A strict-correlation bound on the ground state of three electrons hopping on 7 sites of a honeycomb lattice

A finite lattice model has three spin-polarized electrons, at most one per site. Along two unit vectors at 60°, the sites are A (2,0), B (2,1), C (3,1), D (0,2), E (1,2), F (3,2), G (2,3):

    A
     B C
  D E   F
       G

The screened pair energy 120 exp(−r/3)/r is rounded to w = 86, 39, 31, 19, 15 at squared distances r² = 1, 3, 4, 7, 9. A neutralizing background, −(3/7)Σ_j w_ij, gives the rounded site energies v = A −98, B −157, C −132, D −90, E −137, F −118, G −98. With n_i counting the particles on site i, the Hamiltonian is Ĥ = T + Σ v_i n_i + W, where W is the total repulsion and T hops with amplitude −t = −30 along the bonds AB, BC, BE, CF, DE, FG. E₀ is its lowest eigenvalue.

Bounds are rounded outwards (lower ones down, upper ones up). Gaps come from the printed numbers.

The pair energies are
   B  C  D  E  F  G
A 86 39 31 39 19 15
B    86 39 86 39 31
C       19 39 86 39
D          86 15 19
E             31 39
F                86

Upper bounds. Without hopping, the best configuration (list of occupied sites) is BDF, with repulsion 39 + 39 + 15 = 93 and site energy −365, so E₀ ≤ −272. A trial vector from diagonalizing 35 states gives E₀ ≤ −364.71, with ⟨n⟩ = A 0.31, B 0.57, C 0.24, D 0.52, E 0.48, F 0.60, G 0.28. Gaps are relative to the 92.71 that hopping gains.

Lower bounds. For any potential u, Ĥ = (T + Σ (v_i + u_i) n_i) + (W − Σ u_i n_i). The first part describes free fermions, and is at least the sum of its lowest filled levels, which are rounded down here. The second is classical, and is at least its minimum over the 35 configurations.
1. Take u = 0. The filled levels sum to −199.10 − 158.83 − 137.01 = −494.94. The classical minimum is 65, at ADF (tied with ADG). So E₀ ≥ −429.94 (gap 70%).
2. Take u = −v, which leaves bare hopping. The filled levels sum to −59.09 − 38.57 − 20.53 = −118.19. The classical minimum is 93 − 365 = −272, at BDF. So E₀ ≥ −390.19 (gap 27%).
3. Take the mean field of the trial occupations, Σ_{j≠i} w_ij ⟨n_j⟩, rounded and shifted: u = (17, 49, 60, 0, 53, 4, 20). The filled levels sum to −154.18 − 136.55 − 109.55 = −400.28. The classical minimum is 117 − 133 = −16, at CEG. So E₀ ≥ −416.28 (gap 56%).
4. Maximize over u, which is Kohn–Sham theory with the strictly correlated functional, and round: u = (8, 62, 40, 0, 50, 12, 8). The filled levels sum to −153.18 − 134.52 − 111.02 = −398.72. The classical minimum is 117 − 98 = 19, at ACE (tied with AEF, BDF, BDG and CEG). So E₀ ≥ −379.72 (gap 16%).

Before u is rounded, mixtures of the free ground states and of the classical minima share one density, A 0.30, B 0.53, C 0.31, D 0.53, E 0.47, F 0.60, G 0.26 (uncertified). The determinant of the filled levels is itself a trial state, with energy at most −361.8. The gap of 15.01 has two sources: the trial vector lies 2.26 above step 4's sum of levels and 12.75 above its classical minimum. Eight of the vector's likeliest configurations are
configuration | repulsion W | Σu | W − Σu above its minimum | probability
BDF | 39 + 39 + 15 = 93 | 74 | 0 | 0.205
BEF | 86 + 39 + 31 = 156 | 124 | 13 | 0.136
AEF | 39 + 19 + 31 = 89 | 70 | 0 | 0.109
BDG | 39 + 31 + 19 = 89 | 70 | 0 | 0.089
ADF | 31 + 19 + 15 = 65 | 20 | 26 | 0.070
BEG | 86 + 31 + 39 = 156 | 120 | 17 | 0.058
AEG | 39 + 15 + 39 = 93 | 66 | 8 | 0.036
BCD | 86 + 39 + 19 = 144 | 102 | 23 | 0.036

Changing the hopping, with u optimized anew and each gap relative to that hopping's gain:
t | E₀ ≥, with u = 0 | E₀ ≥, best u | E₀ ≤ | gap
2 | −361.5 | −274.99 | −272.88 | 240%
5 | −363.7 | −284.30 | −277.49 | 124%
15 | −383.0 | −321.44 | −308.57 | 35%
30 | −430.0 | −379.72 | −364.71 | 16%
50 | −502.7 | −458.15 | −442.16 | 9.4%
200 | −1085.9 | −1048.65 | −1031.34 | 2.3%